Consistent marginals for the spin-1 Heisenberg chain with a three-spin term

Each site n ∈ ℤ has a spin Sₙ of length 1 (ħ = 1), and

H = Σₙ [Sₙ·Sₙ₊₁ + 0.5 (SˣₙSᶻₙ₊₁Sˣₙ₊₂ + SʸₙSᶻₙ₊₁Sʸₙ₊₂)].

Bound the ground-state energy per site, e, by requiring a cluster's density matrix to look translation invariant.

Gaps and percentages come from the printed, rounded numbers, unless stated otherwise.

On S₁S₂S₃, sharing each term equally among its copies gives

K = (1/2) (S₁·S₂ + S₂·S₃ + Sˣ₁Sᶻ₂Sˣ₃ + Sʸ₁Sᶻ₂Sʸ₃),

whose translates add up to H. The lowest sectors of K begin at −1.618 for total Sᶻ = −1 (6 states), −1.63654 for 0 (7) and −1.458 for 1 (6). The lowest is a root of 4λ³ + 4λ² − 6λ − 3. So e ≥ −1.6366 (bounds are verified and rounded outwards). Averaged over translations, the true state has the same reduced density matrix (marginal) on S₁S₂ and S₂S₃, and minimizing ⟨K⟩ under that condition raises the bound to −1.5722. To see what matters, each row below requires one more operator to have the same mean on all its copies in the cluster. Each was picked for its gain and simplicity, from up to 13 tried at that step. Any last rows that gained almost nothing are left out.

operator | copies' means in the previous optimal density matrix | e ≥ | part of the full gain so far | lost if only this row is dropped (from unrounded values)
(Sᶻₙ)² | 0.45, 0.68, 0.45 | −1.6188 | 28% | under 0.1%
Sᶻₙ | −0.52, 0.11, −0.52 | −1.5949 | 65% | 26%
Sᶻₙ(Sᶻₙ₊₁)² | −0.066, −0.0002 | −1.5840 | 82% | 15%
(Sᶻₙ)²Sᶻₙ₊₁ | −0.017, −0.076 | −1.5745 | 96% | 15%

The multipliers of these conditions add terms that cancel between translates. Rounded, they give the certificate

K′ = 0.5 S₁·S₂ + 0.5 S₂·S₃ + 0.5 (Sˣ₁Sᶻ₂Sˣ₃ + Sʸ₁Sᶻ₂Sʸ₃) + 0.25 Sᶻ₁ − 0.5 Sᶻ₂ + 0.25 Sᶻ₃ − 0.3 Sᶻ₁(Sᶻ₂)² + 0.3 Sᶻ₂(Sᶻ₃)² + 0.3 (Sᶻ₁)²Sᶻ₂ − 0.3 (Sᶻ₂)²Sᶻ₃.

The multiplier of (Sᶻₙ)² rounds to zero. On |1, −1, −1⟩, |0, 0, −1⟩, |0, −1, 0⟩, |−1, 1, −1⟩, |−1, 0, 0⟩, |−1, −1, 1⟩ the matrix is [[−0.1, 0.5, −0.5, 0, 0, 0], [0.5, −0.25, 0.5, 0.5, 0, 0], [−0.5, 0.5, 0.5, 0, 0.5, −0.5], [0, 0.5, 0, −0.8, 0.5, 0], [0, 0, 0.5, 0.5, −0.25, 0.5], [0, 0, −0.5, 0, 0.5, −0.1]]. The lowest sectors of K′ begin at −1.57742 for total Sᶻ = −1, −1.570 for 0 and −1.570 for 1. The lowest is a root of 400λ⁴ + 260λ³ − 808λ² − 193λ + 250. So e ≥ −1.5775. The last row's −1.5745 uses the multipliers before rounding, and the full −1.5722 uses all the conditions, in separate certificates.

Matrix-product states of bond dimension χ give e ≤ −1.380 (χ = 2), −1.405 (χ = 4), −1.417 (χ = 8) and −1.418 (χ = 16 to 32). The best product state found has −1.036, so the correlation energy is about 0.382. The table's three lower bounds impose no condition, equal means for the terms of H, and equal marginals. The gap from the third to −1.418 is given relative to the correlation energy.

cluster | states | no condition | terms of H | marginals | gap | time
S₁S₂S₃ | 27 | −1.6366 | −1.6366 | −1.5722 | 40% | 0.06 s
S₁…S₄ | 81 | −1.583 | −1.543 | −1.50001 | 21% | 0.4 s
S₁…S₅ | 243 | −1.529 | −1.486 | −1.455 | 9.7% | 0.4 s

Hence −1.455 ≤ e ≤ −1.418. The lower bound comes from the marginals on S₁…S₅, by a separate certificate that is not printed. On S₁…S₅, operators outside H close 46% of the gap left at −1.486.

uncertified mean | optimum on 3 spins | on 5 | trial state
Sₙ·Sₙ₊₁ | −1.411 | −1.348 | −1.355
SˣₙSᶻₙ₊₁Sˣₙ₊₂ + SʸₙSᶻₙ₊₁Sʸₙ₊₂ | −0.323 | −0.214 | −0.127
(Sᶻₙ)² | 0.634 | 0.589 | 0.627
Sᶻₙ | −0.143 | −0.137 | −0.085
Sᶻₙ(Sᶻₙ₊₁)² | −0.046 | −0.036 | −0.021
(Sᶻₙ)²Sᶻₙ₊₁ | −0.046 | −0.036 | −0.021

The optimum has entropy 1.38 bits on S₁S₂S₃ but 1.86 on S₁S₂, a drop that no translation-invariant state can have. On S₁…S₅ the drop is 0.59 bits.

With coefficient g on O = SˣₙSᶻₙ₊₁Sˣₙ₊₂ + SʸₙSᶻₙ₊₁Sʸₙ₊₂, equal marginals within S₁…S₅ and freshly optimized trial states with χ ≤ 16 give:

g | e ≥ | e ≤ | product state | gap | ⟨O⟩ at the optimum | in the trial state
0.25 | −1.437 | −1.401 | −1.009 | 9.2% | −0.006 | −0.003
0.5 | −1.455 | −1.418 | −1.036 | 9.7% | −0.214 | −0.127
0.75 | −1.528 | −1.461 | −1.079 | 18% | −0.314 | −0.212
1 | −1.607 | −1.522 | −1.135 | 22% | −0.319 | −0.277
1.5 | −1.778 | −1.684 | −1.278 | 23% | −0.396 | −0.362